Weighted clusters for the transverse-field Ising antiferromagnet on the line graph of the prismatic pentagonal lattice, J = (1, 1, 1, 1, 1), h = 1.2

Spins 1/2 with Pauli matrices X, Y, Z sit on the infinite line graph of the prismatic pentagonal lattice (a site on each of its bonds, with two sites joined if those bonds meet). Its 2D cell has five sites (A, B1, B2, C1, C2), and C1(−1,1) is C1 shifted by (−1,1) cells. Each cell's twelve bonds form five symmetry classes:
class 1, J₁ = 1: B1–C1(−1,1), B1–C2(0,1), B2–C1, B2–C2 (making chains)
class 2, J₂ = 1: C1–C2, C1–C2(1,0) (making chains)
class 3, J₃ = 1: A–B1, A–B1(−1,0), A–B2, A–B2(−1,0) (making one-dimensional strands)
class 4, J₄ = 1: B1–B2 (making dimers)
class 5, J₅ = 1: A–A(1,0) (making chains)
H = Σ J ZᵢZⱼ − h Σ Xᵢ counts each bond once, with h = 1.2. Bound the ground-state energy per site, e.

Bounds are rounded outwards (lower ones down, upper ones up). Unless stated otherwise, gaps and percentages come from the printed numbers.

Let z₁, z₂, z₃, z₄, z₅ be the means of ⟨ZZ⟩ over each class and x(A), x(B), x(C) those of ⟨X⟩ over each letter's sites. Then e = 0.8 z₁ + 0.4 z₂ + 0.8 z₃ + 0.2 z₄ + 0.2 z₅ − 0.24 x(A) − 0.48 x(B) − 0.48 x(C). A site's X term anticommutes with its half of its bonds, of norm 3 at an A site, 2.5 at a B site and 2 at a C site. Their squares add, so e ≥ −(1/5)√(1.2² + 3²) − (2/5)√(1.2² + 2.5²) − (2/5)√(1.2² + 2²) ≥ −2.6885.

Any state bounds e from above. These repeat a unit along the given cell vectors, perhaps with commuting or disjoint gates on top, so that interval arithmetic can evaluate them on the infinite lattice.
optimized unit | repeated by | e ≤
five unentangled spins | (1,0) (0,1) | −1.328 + 10⁻⁶
five spins with 12 commuting gates exp(−iθSᶻSᶻ), one a bond, in local axes | (1,0) (0,1) | −1.4786
one 15-site cluster | (3,0) (1,−1) | −1.4373
one 15-site cluster joined by three 4-site gates | (2,−1) (1,1) | −1.5012

For Anderson's cluster bound, spread one cell's total couplings, 4 for z₁, 2 for z₂, 4 for z₃, 1 for z₄, 1 for z₅, −1.2 for x(A), −2.4 for x(B) and −2.4 for x(C), over the matching terms in a cluster, to make an operator W. Averaged over its symmetry copies, ⟨W⟩ = 5e in the ground state, so e ≥ λ/5 for its lowest eigenvalue λ. The weights can be tuned, and other terms added with weights that cancel over equivalent places, since neither changes that average. These are five of 35 clusters tried with tuned weights, each the best trade-off of bound and simplicity in its size range, except IV, picked as a weaker contrast:
I, a class-1 bond with its six neighbours: B1, C1(−1,1), A, A(1,0), B2, C2(0,1), C2(−1,1), B2(−1,1)
II, B1 with its five neighbours and four further sites: B1, B2, A, A(1,0), C2(0,1), C1(−1,1), C1(0,1), C2(−1,1), B2(0,1), B2(−1,1)
III, a class-1 bond with its six neighbours and three further sites: B1, C1(−1,1), A, A(1,0), B2, C2(0,1), C2(−1,1), B2(−1,1), B1(−1,0), B2(−1,0), A(−1,0)
IV, A with its six neighbours and four further sites: A, A(1,0), A(−1,0), B1, B2, B1(−1,0), B2(−1,0), C2, C1(−1,0), C1(−1,1), C2(−1,1)
V, C1 with its four neighbours and eight further sites: C1, C2, C2(1,0), B2, B1(1,−1), A(1,0), A(1,−1), A, A(2,−1), B1, B2(1,−1), B1(0,−1), B2(1,0)

The table has certified lower bounds on e, with the number of free weights in brackets. The gap is from a row's best bound to the best trial state's energy, relative to that energy's magnitude, 1.5012.
cluster | sites | bonds by class | equal weights | tuned weights | added pair terms | added three-site terms | gap | seconds
I | 8 | 4+2+4+1+1 | −1.5950 | −1.5541 (12) | −1.5460 (41) | −1.5451 (153) | 2.9% | 13
II | 10 | 6+3+4+1+1 | −1.5949 | −1.5470 (7) | −1.5424 (21) | −1.5423 (69) | 2.7% | 12
III | 11 | 5+2+8+2+2 | −1.6053 | −1.5387 (22) | −1.5227 (104) | not run | 1.4% | 23
IV | 11 | 4+2+8+2+2 | −1.8876 | −1.8810 (2) | −1.8809 (4) | −1.8804 (11) | 25% | 1
V | 13 | 6+2+10+2+2 | −1.6653 | −1.5482 (10) | −1.5281 (52) | not run | 1.8% | 37
On III, tuned weights close 64% of the gap from −1.6053 and added pair terms 15%. The 10 sites of II beat the 11 of IV by 0.3381.

Number the sites of II from 1 to 10. Each row's terms share its weight evenly.
for | terms | equal weight | mean in a ground state of that W | tuned weight
z₁ | 1–5, 1–6 | 4/3 | −0.280 | 2.85
z₁ | 5–9, 6–10 | 4/3 | −0.272 | 0.8
z₁ | 7–9, 8–10 | 4/3 | −0.233 | 0.35
z₂ | 5–6 | 2/3 | −0.252 | 1.18
z₂ | 5–7, 6–8 | 4/3 | −0.272 | 0.82
z₃ | 1–3, 1–4 | 2 | −0.239 | 2.58
z₃ | 2–3, 2–4 | 2 | −0.225 | 1.42
z₄ | 1–2 | 1 | −0.239 | 1
z₅ | 3–4 | 1 | −0.225 | 1
x(A) | 3, 4 | −1.2 | 0.818 | −1.2
x(B) | 1 | −0.6 | 0.722 | −2.31
x(B) | 2 | −0.6 | 0.818 | −0.06
x(B) | 9, 10 | −1.2 | 0.896 | −0.03
x(C) | 5, 6 | −1.2 | 0.792 | −2.34
x(C) | 7, 8 | −1.2 | 0.896 | −0.06
Equal weights let x(B) be 0.722 on site 1 but 0.896 on the equivalent site 9. Tuning gives these two terms the weights −2.3 and −0.015, and both means become 0.823 in a mixture of the tuned W's lowest states. With these rounded weights, interval Cholesky factorization proves W ≥ −7.7349, so e ≥ −1.5470.

That optimum still tells apart operators that the lattice makes equivalent. Added terms equalize the sets (a), (b) and (c) in turn, each the best of up to four tried, using four of the 14 further free weights.
set | added terms | mean just before its turn | weight
(a) | Y₁Y₅, Y₁Y₆ | 0.230 | −0.12
(a) | Y₅Y₉, Y₆Y₁₀ | 0.227 | 0.06
(a) | Y₇Y₉, Y₈Y₁₀ | 0.428 | 0.06
(b) | Y₁Y₃, Y₁Y₄ | 0.275 | −0.33
(b) | Y₂Y₃, Y₂Y₄ | 0.337 | 0.33
(c) | Z₁Z₇, Z₁Z₈ | 0.062 | −0.07
(c) | Z₆Z₉, Z₅Z₁₀ | 0.114 | 0.07
The 15 earlier weights are now 2.57, 0.97, 0.46, 1.11, 0.89, 2.16, 1.84, 1, 1, −1.2, −2.08, −0.22, −0.1, −2.32, −0.08. With this rounding, W ≥ −7.7136, so e ≥ −1.5428, a gain of 0.0042. With unrounded weights, the three steps bring 41%, 50% and 9% of the gain. The table's −1.5424 comes from a separate certificate, with all 21 free weights tuned to seven decimals.

The best lower bound is the table's entry for III with added pair terms, whose certificate isn't printed. So −1.5227 ≤ e ≤ −1.5012, which is 0.1732 to 0.1947 below the unentangled state's −1.328. Diagonalizing 15 sites with periods (2,−1) (1,1) gives an uncertified −1.5133.
uncertified mean | optimum of cluster III | best trial state | difference × coefficient in e
z₁ | −0.2333 | −0.2231 | 0.0082
z₂ | −0.2741 | −0.2342 | 0.0160
z₃ | −0.1526 | −0.1767 | −0.0193
z₄ | −0.2589 | −0.1680 | 0.0182
z₅ | −0.2783 | −0.1700 | 0.0217
x(A) | 0.8202 | 0.8439 | −0.0057
x(B) | 0.8358 | 0.8511 | −0.0073
x(C) | 0.8310 | 0.8521 | −0.0101
The last column adds up to 0.0217, which differs from cluster III's gap of 0.0215 owing to rounding.

Retuning cluster III, without added terms, at other values of h gives these bounds, beside some of its uncertified means:
h | e ≥ | x(A) | x(B) | x(C)
0.45 | −0.9884 | 0.48 | 0.53 | 0.70
0.7 | −1.1508 | 0.66 | 0.69 | 0.74
0.95 | −1.3371 | 0.76 | 0.78 | 0.79
1.45 | −1.7504 | 0.86 | 0.87 | 0.86
1.7 | −1.9695 | 0.89 | 0.89 | 0.89
2.2 | −2.4229 | 0.92 | 0.92 | 0.92
Used as a trial state at another h, the original ground state has energy e + (−0.2 x(A) − 0.4 x(B) − 0.4 x(C))(h − 1.2), which can't be below that row's bound. Since e ≤ −1.5012, h = 2.2 gives 0.2 x(A) + 0.4 x(B) + 0.4 x(C) ≤ (−2.4229 + 1.5012)/(−1) ≤ 0.922 and h = 0.7 gives 0.2 x(A) + 0.4 x(B) + 0.4 x(C) ≥ (−1.1508 + 1.5012)/0.5 ≥ 0.700.